Handy–Bessis bounds for a superconducting island with Josephson energy 4 cos φ + 6 cos 2φ + 12 cos 3φ

A superconducting island has H = 4n² + V in units of its charging energy e²/2C, with V = 4 cos φ + 6 cos 2φ + 12 cos 3φ. The phase φ has period 2π, and n = −i d/dφ counts Cooper pairs, with no cut-off. V has local minima of −13.8 at φ ≈ ±1.16; a local minimum of −10.0 at φ = π; local maxima of 7.25 at φ ≈ ±2.17; a local maximum of 22.0 at φ = 0. Bound the lowest level, E₀.

Bounds, including derived ones, are rounded outwards (lower ones down, upper ones up). Widths come from the printed numbers.

The lowest state has no node, so cₜ = ∫ψ cos tφ dφ are the moments of a positive measure. For a test function h, (H − E)h = R with
  R = −4h″ + (4 cos φ + 6 cos 2φ + 12 cos 3φ − E)h.
At E = E₀, ∫Rψ dφ = 0. Taking h = cos tφ gives
  6cₜ₊₃ + 3cₜ₊₂ + 2cₜ₊₁ + [4t² − E]cₜ + 2cₜ₋₁ + 3cₜ₋₂ + 6cₜ₋₃ = 0
With c₀ = 1, in terms of E, c₁ and c₂,
  c₃ = (E − 4c₁ − 6c₂)/12
  c₄ = (−8 − E − 24c₁ + 4Ec₁ − 26c₂)/24
  c₅ = (−48 − E − 104c₁ − 12Ec₁ − 282c₂ + 24Ec₂)/144
  c₆ = (−208 − 139E + 4E² + 632c₁ − 20Ec₁ + 1154c₂ − 48Ec₂)/288
  c₇ = (6960 + 1045E − 24E² + 15416c₁ − 3252Ec₁ + 48E²c₁ + 17058c₂ − 264Ec₂)/1728

Their Toeplitz matrix must be positive. Where that fails, some h has R > 0, which the integral above forbids at E₀. At E = −2.95,
  h = 8270 − 830 cos φ − 2030 cos 2φ − 2400 cos 3φ + 240 cos 4φ + 190 cos 5φ + 100 cos 6φ − cos 7φ
  h″ = 830 cos φ + 8120 cos 2φ + 21600 cos 3φ − 3840 cos 4φ − 4750 cos 5φ − 3600 cos 6φ + 49 cos 7φ
  R = 2246.5 + 2821.5 cos φ + 1571.5 cos 2φ + 860 cos 3φ + 872 cos 4φ + 857.5 cos 5φ + 1393 cos 6φ + 2011.05 cos 7φ + 1438 cos 8φ + 597 cos 9φ − 6 cos 10φ
R is positive, with minimum 19 at φ ≈ ±1.30. As h > 0 too, the local energy E + R/h exceeds E, and E₀ > −2.95 (Barta).
At E = −2.56,
  h = −2507 + 480 cos φ + 580 cos 2φ + 730 cos 3φ − 90 cos 4φ − 56 cos 5φ − 30 cos 6φ + cos 7φ
  h″ = −480 cos φ − 2320 cos 2φ − 6570 cos 3φ + 1440 cos 4φ + 1400 cos 5φ + 1080 cos 6φ − 49 cos 7φ
  R = 662.08 + 850.8 cos φ + 416.8 cos 2φ + 136.8 cos 3φ − 106.4 cos 4φ − 310.36 cos 5φ − 396.8 cos 6φ − 569.44 cos 7φ − 424 cos 8φ − 177 cos 9φ + 6 cos 10φ
R is positive, with minimum 9.7 at φ ≈ ±2.73. Here h < 0, so the local energy E + R/h is below E, and E₀ < −2.56.
The table has the best bounds found as more moments are used, each with an exactly checked h. Diagonalization guides the search for E. The interval's width is relative to the first excitation energy, E₁ − E₀ ≈ 1.79.

moments up to | largest parity block | E₀ | width | seconds
harmonic 4 | 3 | [−13.29, 8.54] | 12 | 0.02
harmonic 6 | 4 | [−5.20, 1.55] | 3.8 | 0.02
harmonic 8 | 5 | [−4.21, −1.16] | 1.7 | 0.02
harmonic 10 | 6 | [−2.89, −2.61] | 0.16 | 0.03
harmonic 12 | 7 | [−2.762, −2.744] | 0.010 | 0.03
harmonic 14 | 8 | [−2.7539, −2.7519] | 0.0011 | 0.05
harmonic 16 | 9 | [−2.752964, −2.752866] | 5.5×10⁻⁵ | 0.07
harmonic 20 | 11 | [−2.75291512, −2.75291500] | 6.7×10⁻⁸ | 0.1

Let E* be the lowest level for V = 2 cos φ + 6 cos 2φ + 12 cos 3φ. With test functions h,
  R = −4h″ + (2 cos φ + 6 cos 2φ + 12 cos 3φ − E)h
  6cₜ₊₃ + 3cₜ₊₂ + cₜ₊₁ + [4t² − E]cₜ + cₜ₋₁ + 3cₜ₋₂ + 6cₜ₋₃ = 0
  c₃ = (E − 2c₁ − 6c₂)/12
  c₄ = (−4 − E − 26c₁ + 4Ec₁ − 22c₂)/24
  c₅ = (−60 + E − 86c₁ − 12Ec₁ − 306c₂ + 24Ec₂)/144
At E = −3.1,
  h = 16050 + 2500 cos φ − 5800 cos 2φ − 5000 cos 3φ + 100 cos 4φ + 500 cos 5φ + 200 cos 6φ − cos 7φ
  h″ = −2500 cos φ + 23200 cos 2φ + 45000 cos 3φ − 1600 cos 4φ − 12500 cos 5φ − 7200 cos 6φ + 49 cos 7φ
  R = 4855 + 2350 cos φ + 1320 cos 2φ + 1600 cos 3φ + 404 cos 4φ + 2047 cos 5φ + 219 cos 6φ + 2100.9 cos 7φ + 3599 cos 8φ + 1197 cos 9φ − 6 cos 10φ
R is positive, with minimum 420 at φ ≈ ±1.96. Also h > 0, so E* > −3.1.
At E = −2.6,
  h = −15640 − 2100 cos φ + 5800 cos 2φ + 5000 cos 3φ − 130 cos 4φ − 500 cos 5φ − 200 cos 6φ + cos 7φ
  h″ = 2100 cos φ − 23200 cos 2φ − 45000 cos 3φ + 2080 cos 4φ + 12500 cos 5φ + 7200 cos 6φ − 49 cos 7φ
  R = 4636 + 3380 cos φ + 950 cos 2φ + 1990 cos 3φ + 48 cos 4φ − 1827 cos 5φ − 209 cos 6φ − 2281.4 cos 7φ − 3599 cos 8φ − 1197 cos 9φ + 6 cos 10φ
R is positive, with minimum 240 at φ ≈ ±0.842. Here h < 0, so the local energy E + R/h is below E, and E* < −2.6.
Moments up to harmonic 20 put E* in [−2.84768196, −2.84768182], and E* − E₀ in [−0.09476696, −0.09476670].